Random pinning in a harmonic Shastry–Sutherland lattice: the zero-point energy

Atoms of mass 1 on the infinite Shastry–Sutherland lattice (a square lattice with orthogonal diagonals in every second square) have one displacement x each. A site has 4 square bonds and 1 diagonal bond. A bond costs ½K(x_i − x_j)², with K = 1 (square) and 2 (diagonal), and each site has a tether ½x². Independently, with probability 1/2, each tether has its stiffness multiplied by 9.
Bound the quantum ground-state energy per atom, e, with ħ = 1.

Bounds and ranges, including those in percent, are rounded outwards (lower ends down, upper ends up). Gaps and other percentages come from the printed bounds.

Let ξ = 1 or 9 be the factor on a tether's stiffness, so that ξ_k = ⟨ξᵏ⟩ = 5, 41, 365, 3281. With D the force-constant matrix in mass-weighted coordinates, e = ½ tr √D per atom. This is 1.288170 to 1.288171 if every ξ = 1, and 1.927241 to 1.927242 if every ξ = 9. It is jointly concave in the ξ's and, as a trace norm, jointly convex in their square roots. By Jensen's inequality, the uniform crystal with ξ = 5 gives e ≤ 1.6430, and that with ξ = 4 = ⟨√ξ⟩² gives e ≥ 1.5631. Raising one ξ lowers D^(−1/2), and with it the slope of e in any other, so e is also concave in the probability. Two pure domains thus give e ≥ 1/2 × 1.288170 + 1/2 × 1.927241 ≥ 1.6077.

At most μ₀ = 1 mode per atom can have ω > 0. The moments μ_k = tr Dᵏ per atom are sums over closed walks on the atoms. Staying has the weight (6 + ξ)/m, and stepping along a bond −K/m. Using one tether j times brings a factor ξ_j:
μ₁ = 6 + ξ₁ = 11
μ₂ = 44 + 12ξ₁ + ξ₂ = 145
μ₃ = 348 + 132ξ₁ + 18ξ₂ + ξ₃ = 2111
μ₄ = 2852 + 1392ξ₁ + 248ξ₂ + 16ξ₁² + 24ξ₃ + ξ₄ = 32421

Now 2e sums ω over the modes, and μ_k sums ω²ᵏ. By Hölder's inequality, e ≤ ½√(μ₀μ₁) ≤ 1.6584 and e ≥ ½√(μ₁³/μ₂) ≥ 1.5148. Polynomials that are nonnegative for ω ≥ 0 and have no odd power beyond ω, summed over the modes, do better:
(ω − 2)²(ω − 4)²(ω² + 12ω + 44) = ω⁶ − 48ω⁴ + 1200ω² − 3456ω + 2816 ≥ 0, so 6912e ≤ 2816μ₀ + 1200μ₁ − 48μ₂ + μ₃, or e ≤ 1.6156.
ω(ω − 3)²(ω − 4)²(61ω³ + 854ω² + 4309ω + 8232) = 61ω⁸ − 3194ω⁶ + 64621ω⁴ − 762480ω² + 1185408ω ≥ 0, so 2370816e ≥ 762480μ₁ − 64621μ₂ + 3194μ₃ − 61μ₄, or e ≥ 1.5952.

Such polynomials with n double roots need the moments up to μ_2n, and the best roots are Gauss nodes. The moments are exact, from an expansion in the fluctuations of ξ with the listed number of terms.
n | μ_2n/μ_(2n−1) | terms | e ≥ | e ≤ | gap/upper bound | seconds from n − 1 to n
2 | 15.4 | 28 | 1.5990 | 1.6132 | 0.88% | 0.002
3 | 16.1 | 96 | 1.60830 | 1.61097 | 0.17% | 0.003
4 | 16.5 | 315 | 1.61019 | 1.61070 | 0.032% | 0.005
5 | 16.7 | 997 | 1.610548 | 1.610657 | 0.0068% | 0.007
6 | 16.8 | 3085 | 1.610628 | 1.610651 | 0.0014% | 0.02
7 | 16.9 | 9380 | 1.610643 | 1.610650 | 0.00043% | 0.05
In all, 1.610643 ≤ e ≤ 1.610650.

The random mixture lies 0.182% to 0.184% above two pure domains. At other probabilities, with n = 11:
probability | μ₁ | μ₂ | e ≥ | e ≤ | excess over domains
0.1 | 7.8 | 74.6 | 1.353261 | 1.353263 | 0.087% to 0.088%
0.25 | 9 | 101 | 1.450296 | 1.450297 | 0.162% to 0.163%
0.75 | 13 | 189 | 1.769557 | 1.769558 | 0.117% to 0.118%
0.9 | 14.2 | 215.4 | 1.864304 | 1.864305 | 0.052% to 0.053%